A one-dimensional mixture of two Bose gases with contact repulsion

Spinless particles fill an infinite line, with ħ = 1, total density 1 and pair potentials λc δ(x − x′). We bound the ground-state energy per particle, E, at λ = 0.05, 0.1, 1 and 5.

Species | Density | Mass | c with A | c with B
A (boson) | 0.7 | 1 | 4 | 2
B (boson) | 0.3 | 1 | 2 | 8

Bounds on E and e(γ) are rounded outwards (lower ones down, upper ones up). Gaps come from the printed numbers.

A Lieb–Liniger gas of density n, inverse mass μ and coupling g has the energy density μn³e(γ)/2, with γ = g/(μn). Here e rises from γ at weak coupling to π²/3, and is enclosed from its integral equation, at the unrounded γ. The lowest state of any symmetry is bosonic, so this is a lower bound for any set of species that share μ and g. Split H into such pieces, where the μ's of those that hold a species add to at most its 1/mass, and the g's of those that hold a pair to at most its λc. The pieces' energies add to a lower bound.

λ | Piece | n | μ | g | γ | e(γ) ≥ | Energy
0.05 | AB | 1 | 0.47 | 0.1 | 0.213 | 0.17403 | 0.040897
0.05 | A | 0.7 | 0.53 | 0.1 | 0.270 | 0.21483 | 0.019527
0.05 | B | 0.3 | 0.53 | 0.3 | 1.89 | 1.0103 | 0.007229
So E ≥ 0.06765.
0.1 | AB | 1 | 0.48 | 0.2 | 0.417 | 0.3136 | 0.07526
0.1 | A | 0.7 | 0.52 | 0.2 | 0.549 | 0.3959 | 0.03531
0.1 | B | 0.3 | 0.52 | 0.6 | 3.85 | 1.552 | 0.01090
So E ≥ 0.1214.
1 | AB | 1 | 0.65 | 2 | 3.08 | 1.372 | 0.4459
1 | A | 0.7 | 0.35 | 2 | 8.16 | 2.161 | 0.1297
1 | B | 0.3 | 0.35 | 6 | 57.1 | 3.071 | 0.0145
So E ≥ 0.590.
5 | AB | 1 | 1 | 10 | 10.0 | 2.310 | 1.1550
So E ≥ 1.155. Unused coupling: AA 10, BB 30.

From above, a group of species shares one Lieb–Liniger wavefunction, with μ averaged over its particles and g over its pairs. Groups that overlap are independent, and add the mean field λc n n′ for each two of their species.

λ | Group | n | μ | g | γ | e(γ) ≤ | Energy
0.05 | A | 0.7 | 1 | 0.2 | 0.286 | 0.22616 | 0.038786
0.05 | B | 0.3 | 1 | 0.4 | 1.33 | 0.79245 | 0.010698
Mean field adds 0.021000, so E ≤ 0.07049.
0.1 | A | 0.7 | 1 | 0.4 | 0.571 | 0.4091 | 0.07016
0.1 | B | 0.3 | 1 | 0.8 | 2.67 | 1.261 | 0.01702
Mean field adds 0.04200, so E ≤ 0.1292.
1 | AB | 1 | 1 | 3.52 | 3.52 | 1.481 | 0.7405
So E ≤ 0.741.
5 | AB | 1 | 1 | 17.6 | 17.6 | 2.661 | 1.3305
So E ≤ 1.331.

Method | λ = 0.05 | λ = 0.1 | λ = 1 | λ = 5
E ≥, pieces of one species (0.02 s per λ) | 0.04948 | 0.0871 | 0.360 | 0.536
E ≥, pieces of up to two species (0.03 s) | 0.06765 | 0.1214 | 0.590 | 1.155
E ≤, all independent | 0.07049 | 0.1292 | 0.781 | 2.637
E ≤, one group | 0.07334 | 0.1357 | 0.741 | 1.331
E ≤, all apart | 0.10037 | 0.1820 | 0.867 | 1.400
E ≤, best grouping | 0.07049 | 0.1292 | 0.741 | 1.331
best gap/upper bound | 4.0% | 6.0% | 20% | 13%